Saturation field of competing exchange on a planar tiling (3.5²; 5⁴; 5⁶), J = (−1, 0.5, 0.5)

Spins 1/2 sit on an infinite planar tiling with the polygons (3.5²; 5⁴; 5⁶) around its vertices. Its 2D cell has ten sites (A, B1 to B3, C1 to C6), and B1(−1,1) is B1 shifted by (−1,1) cells. Each cell's 18 bonds form three symmetry classes:
class 1, J₁ = −1: A–B1, A–B1(−1,1), A–B2, A–B2(0,1), A–B3, A–B3(−1,0) (making a connected net)
class 2, J₂ = 0.5: B1–C1, B1–C6, B2–C3(−1,0), B2–C4, B3–C2, B3–C5(0,1) (making three-site paths)
class 3, J₃ = 0.5: C1–C2, C1–C3, C2–C3, C4–C5, C4–C6, C5–C6 (making triangles)
H = Σ J Sᵢ·Sⱼ − h Σ Sᶻᵢ counts each bond once, with ħ = 1. Bound h*, the least h at which the fully polarized state is a ground state.

Bounds are rounded outwards (lower ones down, upper ones up). Gaps come from the printed bounds.

Let p₁, p₂, p₃ average the singlet projector Π = 1/4 − S·S by class, and n average ν = 1/2 − Sᶻ. A cell's energy exceeds the polarized state's by 6p₁ − 3p₂ − 3p₃ + 10hn. Since 0 ≤ Πᵢⱼ ≤ νᵢ + νⱼ, and the antiferromagnetic couplings sum to 0 at A, 1 at B1 and 1.5 at C1, h* ≤ 1.5.

Give a magnon, or one flipped spin, the amplitudes u = 0, 0, −1, 1, 0, −3, 3, 3, −3, 0 on A, B1, B2, B3, C1, C2, C3, C4, C5, C6 in every cell. A bond's Π is then (Δu)²/2, and by class Σ(Δu)² is 4 × 1² = 4, 4 × 4² = 64 and 4 × 3² + 2 × 6² = 108. So h* ≥ (−4 + 0.5 × 64 + 0.5 × 108)/(2 × 38) = 41/38 > 1.078.

This optimized state lies below the polarized one for h under its entry, by interval arithmetic.
state | h* ≥
one magnon, with Bloch phases (120°, −120°) per cell | 1.088
A search for compact bound states of two, three or four magnons found none that beats one magnon.

Spread the coefficients of 6p₁ − 3p₂ − 3p₃ + 10hn over a cluster to make an operator W, perhaps with added terms whose weights cancel over equivalent places. If W ≥ 0, then summing its symmetry copies shows that no state lies below the polarized one, so h* ≤ h. Here is one of 24 clusters tried with tuned weights, the best trade-off of bound and simplicity in its size range:
I, C1 with two of its three neighbours and three further sites: C1, C2, C3, B3, B2(1,0), A(1,0)
The table has the best h at which a search by Newton's method certified each, to 0.001, with the number of free weights in brackets.
cluster | sites | equal weights | tuned weights | added pair terms | added three-site terms | gap relative to 1.088 | seconds
I | 6 | 1.234 | 1.096 (2) | 1.089 (6) | 1.089 (12) | 0.092% | 1

At h = 1.1, number the sites of I from 1 to 6 and share out these weights evenly:
Π, class 1, total 6: 6 over 4–6, 5–6
Π, class 2, total −3: −3 over 2–4, 3–5
Π, class 3, total −3: −1.87 over 1–2, 1–3; −1.13 over 2–3
ν, A sites, total 1.1: 1.1 over 6
ν, B sites, total 3.3: 3.3 over 4, 5
ν, C sites, total 6.6: 1.41 over 1; 5.19 over 2, 3
With 1 to 6 flipped spins, W's lowest levels are 0.0075, 0.65, 1.6, 2.7, 5.9, 11. Interval Cholesky factorization proves W ≥ 0.0074 outside the polarized state, where it vanishes, so h* ≤ 1.1. The table's 1.096 comes from a separate certificate at that h, with the weights tuned to seven decimals.

The best upper bound is the table's entry for I with added pair terms, whose certificate isn't printed. So 1.088 ≤ h* ≤ 1.089. The two sides are only 0.001 apart.